An acceptor in a spherical valence band without spin–orbit coupling

The Luttinger parameters are γ₁ = 1 and γ₂ = γ₃ = −0.2. With spin-1 matrices J, in effective atomic units, H = 0.1p² + 0.6(p·J)² − 1/r. Enclose E, the lowest level with total angular momentum F = 1 and even parity, in the 3D continuum.

Bounds are rounded outwards (lower ones down, upper ones up), and each ε up to which W ≥ 0 is proved is rounded down. Gaps and percentages come from the printed numbers.

The bands' inverse masses are 1.4 and 0.2. The kinetic energy is ½p·Gp for a 9×9 matrix G, whose symmetric choice has eigenvalues −1, 0.8 (×5) and 2 (×3). The momenta commute, so 0.6iε_abc J_c can be added to G_ab for free, which makes them 0.2 (×6) and 2.6 (×3).

The kinetic energy is at least 0.1p², and the sector's lowest Coulomb level has n = 1, so E ≥ −1/(2·0.2·1²) ≥ −2.500. From above, the trial function e^(−λr) with nℓ = 1s has ⟨H⟩ = 0.5λ² − λ, and λ = 1 gives E ≤ −0.5.

To prove E ≥ ε, show that H − ε has no negative eigenvalue. For a share t of the kinetic energy, write H − ε = [t(p² + λ²)/2 − 1/r] + W. The bracket is diagonal in the Sturmians, which are Coulomb functions with the common exponent λ and ⟨1/r⟩ = 1. Its entries are tλn − 1, with n = radial nodes + ℓ + 1, so only the first few are negative. W is a sum of squares ‖Xψ‖². Projecting each Xψ on a few Sturmians can only lower it, and leaves a finite matrix (Bazley–Fox).

Take t = 0.19, λ = 3.4 and ε = −1.099, so that W = ½p·(G − 0.19)p + 0.0008. Drop the last term, which is positive. Let c₁ to c₁₀ be ψ's coefficients on (nℓ) = 1s, 2s, 3s, 3d, 4s, 4d, 5s, 5d, 6s, 6d. The bracket is nonnegative on all others, and on these it gives
  −0.354c₁² + 0.292c₂² + 0.938c₃² + 0.938c₄² + 1.584c₅² + 1.584c₆² + 2.23c₇² + 2.23c₈² + 2.876c₉² + 2.876c₁₀².
Projected on n ≤ 5, the term in p·(G − t)p adds
  1.338(c₁ + (31√2/68)c₂ − (3√3/34)c₃ − 1.181c₄ − (4/17)c₅ − 0.6430c₆ − (5√5/34)c₇ − 0.4296c₈ − (5√6/68)c₉ − 0.2105c₁₀)²
  + 1.883(c₂ + (25√6/93)c₃ + 0.1454c₄ − (8√2/31)c₅ − 0.9974c₆ − (5√10/31)c₇ − 0.6664c₈ − (5√3/31)c₉ − 0.3265c₁₀)²
  + 2.221(c₃ + (8√5/81)c₄ + (3√3/10)c₅ + (4√30/135)c₆ − (√15/5)c₇ − (8√105/81)c₈ − (3√2/10)c₉ − (8√70/135)c₁₀)²
  + 0.07534(c₄ + 0.3760c₆ − 0.08617c₈ − 0.04222c₁₀)²
  + 2.066(c₅ + (8√10/81)c₆ − (√6/3)c₉ − 0.9542c₁₀)²
  + 0.08186(c₆ + 0.3512c₈ − 0.1123c₁₀)²
  + 0.06674(c₈ + (√6/4)c₁₀)²
  + 0.03799(c₁₀)².
The sum has the diagonal 0.984, 2.73, 4.01, 3.03, 4.57, 4.36, 4.20, 5.67, 4.84, 5.63. Eliminating c₁₀ down to c₁ gives the pivots 5.63, 3.90, 5.03, 2.97, 3.97, 2.72, 2.83, 1.80, 1.03, 0.040. With no negative pivots, E ≥ −1.099.

Now every square is projected on n ≤ N + 1. The upper bound is Rayleigh–Ritz's on n ≤ N, with its own λ, and both are checked in interval arithmetic.
N | functions | λ | t | lower | upper | gap/binding | seconds, given λ
1 | 1 | 3.5 | 0.186 | −1.15 | −0.50 | 0.64 | 0.04
2 | 2 | 3 | 0.198 | −1.13 | −0.50 | 0.62 | 0.05
3 | 4 | 3 | 0.198 | −1.043 | −0.975 | 0.067 | 0.05
5 | 8 | 3 | 0.198 | −1.023 | −1.0039 | 0.019 | 0.05
7 | 12 | 3 | 0.198 | −1.0172 | −1.0105 | 0.0066 | 0.05
10 | 18 | 3 | 0.198 | −1.0143 | −1.01172 | 0.0025 | 0.04
14 | 26 | 3 | 0.198 | −1.01311 | −1.01215 | 9.5e-4 | 0.05
20 | 38 | 3 | 0.198 | −1.01258 | −1.012239 | 3.4e-4 | 0.07
28 | 54 | 3 | 0.198 | −1.01239 | −1.012255 | 1.3e-4 | 0.07
40 | 78 | 3 | 0.198 | −1.012305 | −1.0122585 | 4.6e-5 | 0.1
56 | 110 | 3 | 0.198 | −1.012277 | −1.0122590 | 1.8e-5 | 0.2
80 | 158 | 3 | 0.198 | −1.0122653 | −1.0122590 | 6.2e-6 | 0.5
The binding energy obeys 1.0122590 ≤ −E ≤ 1.0122653, and relative gaps use its lower end. The earlier lower bounds fall short of the best upper one by 147% (heaviest mass) and 8.6% (the worked projection).

At N = 56 and λ = 3, a small t leaves more Sturmians with tλn < 1, and a large t makes W ≥ 0 fail sooner:
t | 1/(tλ) | W ≥ 0 is proved up to ε = | lower
0.02 | 16.7 | −0.090 | −1.01277
0.05 | 6.67 | −0.225 | −1.01241
0.1 | 3.33 | −0.450 | −1.012319
0.19 | 1.75 | −0.855 | −1.012279
0.198 | 1.68 | −0.891 | −1.012277

The best Ritz function's moments (uncertified), with the first trial's in brackets, are ⟨1/r⟩ ≈ 2.02 (1.00), ⟨r⟩ ≈ 0.803 (1.50) and ⟨p²⟩ ≈ 7.91 (1.00). The weights of ℓ = 0 and 2 are 0.6615 and 0.3385.

Other levels, bounded the same way:
sector | level | lower | upper | level − E ≥ | ≤
F = 2, odd | 1 | −0.3367 | −0.3366 | 0.6755 | 0.6757
F = 3, even | 1 | −0.1735 | −0.1734 | 0.8387 | 0.8389

Varying a factor on γ₂ and γ₃:
factor | binding at least | at most
0.3 | 0.5151 | 0.5152
0.6 | 0.5798 | 0.5799
0.9 | 0.8044 | 0.8045
1 | 1.0122 | 1.0123